Testing eight moments of two boson modes

The a are boson annihilation operators. Does any state have these means?
  (a) ⟨a₁⟩ = 0.16, ⟨a₂⟩ = 0.24, ⟨a₁†a₁⟩ = 0.8, ⟨a₂†a₁⟩ = −0.08, ⟨a₂†a₂⟩ = 0.68, ⟨a₂†²a₁⟩ = −0.32, ⟨a₁†a₁a₂⟩ = 0, ⟨a₁†a₂†a₁a₂⟩ = 0
  (b) ⟨a₁⟩ = 0.4, ⟨a₂⟩ = 0.05, ⟨a₁†a₁⟩ = 0.6, ⟨a₂†a₁⟩ = −0.1, ⟨a₂†a₂⟩ = 1.05, ⟨a₂†²a₁⟩ = −0.4, ⟨a₁†a₁a₂⟩ = 0.2, ⟨a₁†a₂†a₁a₂⟩ = 0.2
  (c) ⟨a₁⟩ = 0.5, ⟨a₂⟩ = −0.4, ⟨a₁†a₁⟩ = 0.7, ⟨a₂†a₁⟩ = 0.4, ⟨a₂†a₂⟩ = 1, ⟨a₂†²a₁⟩ = −0.1, ⟨a₁†a₁a₂⟩ = −0.2, ⟨a₁†a₂†a₁a₂⟩ = 0.6
  (d) ⟨a₁⟩ = 0.76, ⟨a₂⟩ = −0.12, ⟨a₁†a₁⟩ = 1.8, ⟨a₂†a₁⟩ = 0.08, ⟨a₂†a₂⟩ = 0.02, ⟨a₂†²a₁⟩ = 0, ⟨a₁†a₁a₂⟩ = 0, ⟨a₁†a₂†a₁a₂⟩ = 0.2

(a) For A = x₁ + x₂·a₁ + x₃·a₂ + x₄·a₂†a₁ with real x, every state has ⟨A†A⟩ = xᵀMx ≥ 0. Here Mᵢⱼ is the real part of ⟨Oᵢ†Oⱼ⟩, for the operators O in A. The given means are real, so the adjoint of each operator has the same mean:
  M₁₁ = 1; M₁₂ = ⟨a₁⟩; M₁₃ = ⟨a₂⟩; M₁₄ = ⟨a₂†a₁⟩
  M₂₂ = ⟨a₁†a₁⟩; M₂₃ = ⟨a₂†a₁⟩; M₂₄ = ⟨a₁†a₁a₂⟩
  M₃₃ = ⟨a₂†a₂⟩; M₃₄ = ⟨a₂†²a₁⟩
  M₄₄ = ⟨a₁†a₁⟩ + ⟨a₁†a₂†a₁a₂⟩
With the given numbers, M = [[1, 0.16, 0.24, −0.08], [0.16, 0.8, −0.08, 0], [0.24, −0.08, 0.68, −0.32], [−0.08, 0, −0.32, 0.8]]. No principal 2 × 2 minor is negative. Completing squares,
  25xᵀMx = (1/5)(2x₁ + 10x₂ − x₃)² + (1/5)(−x₁ − 4x₃ + 10x₄)² + (4/85)(7x₁ + 17x₃)² + (1844/85)x₁².

No square has a negative coefficient, which proves nothing by itself. But the means are those of (−2 + 2a₁† − a₂† + 2a₁†² − 2a₂†²)|0⟩, of squared norm 25.

(b) With the given numbers, M = [[1, 0.4, 0.05, −0.1], [0.4, 0.6, −0.1, 0.2], [0.05, −0.1, 1.05, −0.4], [−0.1, 0.2, −0.4, 0.8]]. Completing squares,
  20xᵀMx = (1/3)(4x₁ + 6x₂ − x₃ + 2x₄)² + (1/33)(−7x₁ − 11x₃ + 22x₄)² + (145/11)x₁² + 17x₃².

The means pass, and are those of (1 + 2a₁† + a₂† + 2a₁†a₂† + a₁†² − 2a₂†²)|0⟩, of squared norm 20.

(c) With the given numbers, M = [[1, 0.5, −0.4, 0.4], [0.5, 0.7, 0.4, −0.2], [−0.4, 0.4, 1, −0.1], [0.4, −0.2, −0.1, 1.3]]. Completing squares,
  10xᵀMx = (1/7)(5x₁ + 7x₂ + 4x₃ − 2x₄)² + (1/315)(45x₁ − 48x₃ + 38x₄)² + (1/90)(6x₃ + 89x₄)² − (481/6)x₄².

The squared forms are independent, so a negative coefficient makes xᵀMx negative for some x, and no state has these means. For example, A = 2 − 2a₁ + a₂ − a₂†a₁ demands 4 − 8⟨a₁⟩ + 4⟨a₂⟩ − 8⟨a₂†a₁⟩ + 5⟨a₁†a₁⟩ + ⟨a₂†a₂⟩ − 2⟨a₂†²a₁⟩ + 4⟨a₁†a₁a₂⟩ + ⟨a₁†a₂†a₁a₂⟩ ≥ 0, but 4 − 8·0.5 + 4·(−0.4) − 8·0.4 + 5·0.7 + 1 − 2·(−0.1) + 4·(−0.2) + 0.6 = −0.3.

(d) With the given numbers, M = [[1, 0.76, −0.12, 0.08], [0.76, 1.8, 0.08, 0], [−0.12, 0.08, 0.02, 0], [0.08, 0, 0, 2]]. Completing squares,
  50xᵀMx = (4/25)(x₁ + 25x₄)² + (−6x₁ + 4x₂ + x₃)² + (2/37)(31x₁ + 37x₂)² − (35248/925)x₁².

No state has these means: A = 1 − a₁ + 5a₂ demands 1 − 2⟨a₁⟩ + 10⟨a₂⟩ − 10⟨a₂†a₁⟩ + ⟨a₁†a₁⟩ + 25⟨a₂†a₂⟩ ≥ 0, but 1 − 2·0.76 + 10·(−0.12) − 10·0.08 + 1.8 + 25·0.02 = −0.22.